Pairing of 7 active spin-½ fermions in an evenly spaced ladder of 4-fold levels: quasi-spin bounds

The model keeps four levels at ε = 0, 1, 2, 3 (in model units), with room for 2, 2, 2, 2 time-reversed pairs. Of the 7 spin-½ fermions, one in level 1 stays unpaired (seniority 1), and its fixed energy 0 is left out. With p_j pairs in level j, and S₊ = Σ S_j₊ creating a pair in any state,
H = 2 p₂ + 4 p₃ + 6 p₄ − G S₊S₋, G = 1.
Bound the lowest energy E in this sector.

Bounds are rounded outwards (lower ones down, upper ones up), and the terms that go into them to the safe side. Gaps come from the printed numbers, unless stated otherwise.

Blocking leaves Ω = 1, 2, 2, 2 places for 3 pairs. The levels are quasi-spins 1/2, 1, 1, 1, with S_j₊S_j₋ = p_j(Ω_j − p_j + 1). The Fermi sea p = (1, 2, 0, 0) gives E ≤ 4 − 1·(1·1 + 2·1) = 1. The total quasi-spin is ≤ 7/2, so its Casimir gives S₊S₋ ≤ 3·5 = 15 and E ≥ 4 − 1·15 = −11. The state φ that attains 15 fills each level to 3/7, and has energy (3/7)·24 − 15 ≤ −4.71.

Cauchy–Schwarz. With weights w = 0.23, 0.32, 0.25, 0.2 of sum 1, S₊S₋ ≤ Σ S_j₊S_j₋/w_j, so H ≥ Σ f_j(p_j) with convex f_j:
f₁ = −(1/0.23) p(2 − p), increments −4.35
f₂ = 2 p − (1/0.32) p(3 − p), increments −4.25, 2.00
f₃ = 4 p − (1/0.25) p(3 − p), increments −4.00, 4.00
f₄ = 6 p − (1/0.2) p(3 − p), increments −4.00, 6.00
The 3 smallest increments end at −4.00 (next: −4.00) and give p = (1, 1, 1, 0), so E ≥ −4.348 − 4.25 − 4 + 0 ≥ −12.60.

Pair vibrations (RPA). Close the lowest two levels, with three pairs and energy 4. Let b = S_j₋/√Ω_j above and S_j₊/√Ω_j below. Then b†b is at most the number of excitations and [b, b†] ≤ 1, so Bogoliubov's sum of squares for true bosons, if stable, still bounds H from below. Give the bosons the coupling 0.19, and bound the other 0.81 of G by the Casimir. The modes solve
1/z + 2/(z − 2) + 2/(4 − z) + 2/(6 − z) = 1/0.19.
At z = 2.743 the left side is at most 0.3646 + 2.6918 + 1.5911 + 0.6141 < 1/0.19, so this chemical potential is stable, and the roots below that are ≤ 0.182 and 2.743. Their shifts from the closed levels give the zero-point energy, so E ≥ 4 − (0.182 − 0) − (2.743 − 2) − 0.81·15 ≥ −9.08.

Two-level pieces. Write H as a sum of three pieces, each with one step of the spectrum and a share of G, so that E is at least the sum of their minima. With q pairs above level k, a piece is tridiagonal in q, for two quasi-spins that Perron–Frobenius makes maximal.
k | piece | quasi-spins | q | lowest ≥
1 | 2 q − 0.24 S₊S₋ | 1/2, 3 | 2 to 3 | 1.029
2 | 2 q − 0.44 S₊S₋ | 3/2, 2 | 0 to 3 | −3.824
3 | 2 q − 0.32 S₊S₋ | 5/2, 1 | 0 to 2 | −3.713
Piece 1 has diagonal (1.36, 3.12) and off-diagonal −0.24·(√12). Shifted by −1.029, its pivots are 0.331, 0.0028 > 0.
Piece 2 has diagonal (−1.32, −1.52, 0.04, 3.36) and off-diagonal −0.44·(√12, √24, √18). Shifted by 3.824, its pivots are 2.50, 1.38, 0.488, 0.039 > 0.
Piece 3 has diagonal (−2.88, −1.2, 1.76) and off-diagonal −0.32·(√18, 4). Shifted by 3.713, its pivots are 0.833, 0.300, 0.017 > 0.
Summing all three, E ≥ −6.51.

Barta. No off-diagonal element of H is positive, so E is at least the least local energy Hψ/ψ of any ψ > 0. With the amplitude Π x_j^p_j on each placement of the 3 pairs, Hψ/ψ = Σ 2ε_j p_j − G[3 + (Σ p_j/x_j)(Σ (Ω_j − p_j) x_j)]. For x = 1, 0.795, 0.574, 0.46, the five lowest of the 13 fillings p and the highest are
(1, 2, 0, 0): 4 − 1·(3 + 3.5158·2.068) ≥ −6.271
(0, 0, 1, 2): 16 − 1·(3 + 6.09·3.164) ≥ −6.269
(0, 0, 2, 1): 14 − 1·(3 + 5.6583·3.05) ≥ −6.258
(1, 0, 2, 0): 8 − 1·(3 + 4.4844·2.51) ≥ −6.256
(1, 1, 1, 0): 6 − 1·(3 + 4.0001·2.289) ≥ −6.157
(0, 2, 0, 1): 10 − 1·(3 + 4.6897·2.608) ≥ −5.231
So E ≥ −6.271.

The projected BCS state (S₁₊ + 0.76 S₂₊ + 0.56 S₃₊ + 0.43 S₄₊)³|blocked⟩/3! has a squared norm of about 2.66, the t³ coefficient of (1 + t) (1 + 0.5776 t)² (1 + 0.3136 t)² (1 + 0.1849 t)². It has ⟨p⟩ ≈ 0.695, 1.09, 0.733, 0.480 and, from unrounded values, Σ 2ε_j⟨p_j⟩ ≤ 7.99605 and ⟨S₊S₋⟩ ≥ 13.89672, so E ≤ 7.99605 − 1·13.89672 ≤ −5.9006. Barta's least and greatest local energies Hψ/ψ for a converged ψ > 0 (13 components, 10 ms) give −5.9038 ≤ E ≤ −5.9037, with ⟨p⟩ ≈ 0.699, 1.09, 0.732, 0.475. That upper bound is a gain of 6.9037 on the sea, of which this projected state misses 0.045%.

The column G = 1 gives the gap from each lower bound above to −5.9037, as a share of that gain. The other two use their own gains, and retuned, unrounded bounds.
method | G = 0.25 | G = 1 | G = 4 | time
Casimir | 690% | 74% | 14% | <1 ms
Cauchy–Schwarz | 316% | 97% | 57% | 30 ms
bosons | 182% | 46% | 9.6% | 70 ms
two-level pieces | 93% | 8.8% | 0.42% | 20 ms
Barta | 73% | 5.3% | 0.26% | 20 ms